Is there a gap in a chain of 4 species with biased exchange?

Each site of an infinite chain has the states |0⟩, |1⟩, |2⟩, |3⟩, and H = Σhᵢ, where hᵢ acts on 2 consecutive sites as P₁ + P₂ + 3P₃ + P₄ + P₅ + P₆, with orthogonal projectors on
P₁: |02⟩ − 3|20⟩
P₂: |03⟩ − 2|30⟩
P₃: |12⟩ − 2|21⟩
P₄: 2|13⟩ − 3|31⟩
P₅: |23⟩ − 2|32⟩
P₆: the span of |11⟩, |33⟩
Bound Δ, the infimum of the positive spectrum over all finite defects and domain walls between zero-energy states.

All bounds are rounded outwards (lower ones down, upper ones up). The percentage width comes from the printed bounds, as does the percentage after “at least”, which is rounded down.

The moves conserve the counts N(1), N(2) and N(3). Up to period 3, the repeating patterns on which no term acts are 0, 2, 01 and 001.

Upper bounds. H maps a finite defect in such patterns only to other shapes and positions of it, and any positive level among these is at least Δ (z is the Bloch phase per step, tried at ±1). A search of hundreds of defects for low levels gave these examples:
- …000 2 000… only hops, in steps of 1. On it 10H = 10 − 3z − 3z⁻¹. At z = 1 this is 2/5.
- …000 3 000… only hops, in steps of 1. On it 5H = 5 − 2z − 2z⁻¹. At z = 1 this is 1/5.
- …0101 3 0101… and …1010 3 1010… form a closed class, which travels in steps of 2. On it 65H = [[72,−30−26z⁻¹], [−30−26z,58]]. At z = 1 the lowest level is (65 − 7√65)/65 ≤ 0.131757.

On 3 sites, h₁+h₂ splits the strings on which it acts into connected classes. Those with the lowest nonzero levels are:
002 020 200 (and 1 more with this spectrum): [[1,−3,0], [−3,10,−3], [0,−3,9]]/10, eigenvalues 0, 7/10, 13/10
003 030 300 (and 1 more with this spectrum): [[1,−2,0], [−2,5,−2], [0,−2,4]]/5, eigenvalues 0, 3/5, 7/5
013 031 301: [[20,−30,0], [−30,58,−26], [0,−26,52]]/65, characteristic polynomial x(65x² − 130x + 56), eigenvalues 0, (65 − 3√65)/65, (65 + 3√65)/65
023 032 203 230 302 320: [[3,−4,−3,0,0,0], [−4,10,0,0,−4,0], [−3,0,11,−4,0,0], [0,0,−4,10,0,−4], [0,−4,0,0,9,−3], [0,0,0,−4,−3,17]]/10, eigenvalues 0, 3/5 (×2), 7/5 (×2), 2
033 303 330 (and 1 more with this spectrum): [[6,−2,0], [−2,5,−2], [0,−2,9]]/5, eigenvalues 3/5, 7/5, 2
103 130 310: [[13,−26,0], [−26,72,−30], [0,−30,45]]/65, characteristic polynomial x(65x² − 130x + 49), eigenvalues 0, (65 − 4√65)/65, (65 + 4√65)/65
113 131 311 (and 1 more with this spectrum): [[17,−6,0], [−6,13,−6], [0,−6,22]]/13, eigenvalues 7/13, 19/13, 2
123 132 213 231 312 321: [[52,−26,−78,0,0,0], [−26,72,0,0,−30,0], [−78,0,176,−30,0,0], [0,0,−30,58,0,−26], [0,−30,0,0,84,−78], [0,0,0,−26,−78,208]]/65, eigenvalues 0, 0.528, 0.790, 1.48, 3.36, …

A short certificate, checked exactly, is M = {h₁,h₂} + ΣᵢΣ_P aᵢ(P) g(P) Pᵢ ≥ 0, where h = Σg(P) P:
projector | g | a₁, a₂ | g − Σa
P₁ | 1 | 1/2, 11/26 | 1/13
P₂, P₅ | 1 | 1/3, 23/39 | 1/13
P₃ | 3 | 5/3, 49/39 | 1/13
P₄, P₆ | 1 | 6/13, 6/13 | 1/13
The anticommutators have total weight 1 at distance 1, as in H², and farther terms commute and have products ≥ 0. So the translates of M add up to at most H² − (1/13)H, and Δ ≥ 1/13. On the tightest classes of connected states on which a term acts, M is
003 030 300 (and 1 more with this spectrum): [[115,−308,156], [−308,837,−442], [156,−442,260]]/975, characteristic polynomial x(24375x² − 30300x + 749), eigenvalues 0, 0.0252, 1.22
013 031 301: [[360,−774,468], [−774,1681,−1040], [468,−1040,676]]/2535, characteristic polynomial x(12675x² − 13585x + 168), eigenvalues 0, 0.0125, 1.06
023 032 203 230 302 320: [[811,−1388,−1053,468,624,0], [−1388,3348,468,0,−1924,468], [−1053,468,3619,−2636,0,624], [468,0,−2636,3348,468,−3172], [624,−1924,0,468,1829,−2367], [0,468,624,−3172,−2367,8141]]/3900, eigenvalues 0, 0.0252, 0.0719, 1.22, 1.28, …
033 303 330 (and 1 more with this spectrum): [[905,−598,156], [−598,687,−932], [156,−932,2470]]/975, eigenvalues 0.00735, 1.14, 3.02
102 120 210: [[55,−399,468], [−399,3199,−4004], [468,−4004,5200]]/1300, eigenvalues 0, 41/650, 161/25
103 130 310: [[299,−910,468], [−910,2804,−1476], [468,−1476,810]]/2535, eigenvalues 0, 0.0128, 1.53
112 121 211: [[785,−1114,468], [−1114,2241,−1976], [468,−1976,3010]]/325, eigenvalues 0.0364, 3.40, 15.1
113 131 311 (and 1 more with this spectrum): [[206,−138,36], [−138,150,−168], [36,−168,366]]/169, eigenvalues 0, 228/169, 38/13
123 132 213 231 312 321: eigenvalues 0, 0.00958, 0.0130, 1.46, 7.10, …

Lower bounds. Let εₘ be the least nonzero level of m consecutive terms with open ends. Terms more than 1 apart commute, so their products are ≥ 0, and ‖h‖ ≤ 3. Squaring the block and adding its translates, as Knabe did, then gives Δ ≥ (mεₘ − 3)/(m − 1), which no length below makes positive. More flexibly, a semidefinite program makes Σᵢⱼhᵢhⱼ/(m − |i − j|) − γΣhᵢ/m + Y⊗1 − 1⊗Y ≥ 0 on the block, where Y acts on the excited states of m − 1 terms, within each class of strings that they connect. Over all translates Y cancels and only distant products are missing, so H² ≥ γH and Δ ≥ γ.
m | largest matrix | εₘ ≥ | in the class of | unknowns in Y | γ | seconds
2 | 6 | 0.5038 | 103 | 7 | 0.121 | 0.05
3 | 12 | 0.3626 | 1003 | 91 | 0.131756 | 0.1
4 | 30 | 0.2840 | 10103 | – | not run | 0.07
5 | 90 | 0.2382 | 101003 | – | not run | 0.3

What mattered at m = 3. Each version of that inequality is limited by a worst block state (uncertified), whose products at distance 0, 1, … add up to about the best γ, in units of its energy. With Y = 0 it has 30, 50, 20% of its energy on successive terms, whereas Y forces equal shares.
version | % of its energy in the leading parts of h | products by distance | γ
Y = 0 | P₂: 70, P₄: 30 | 1.0000, −0.9560, ≈0 | 0.0440
no products beyond distance 1 | P₂: 50, P₄: 50 | 1.000, −0.868 | 0.131756
full | P₂: 50, P₄: 50 | 1.000, −0.868, ≈0 | 0.131756

So 0.131756 ≤ Δ ≤ 0.131757, a width of under 0.001% of the upper bound. The level ε₅ exceeds Δ by at least 80%.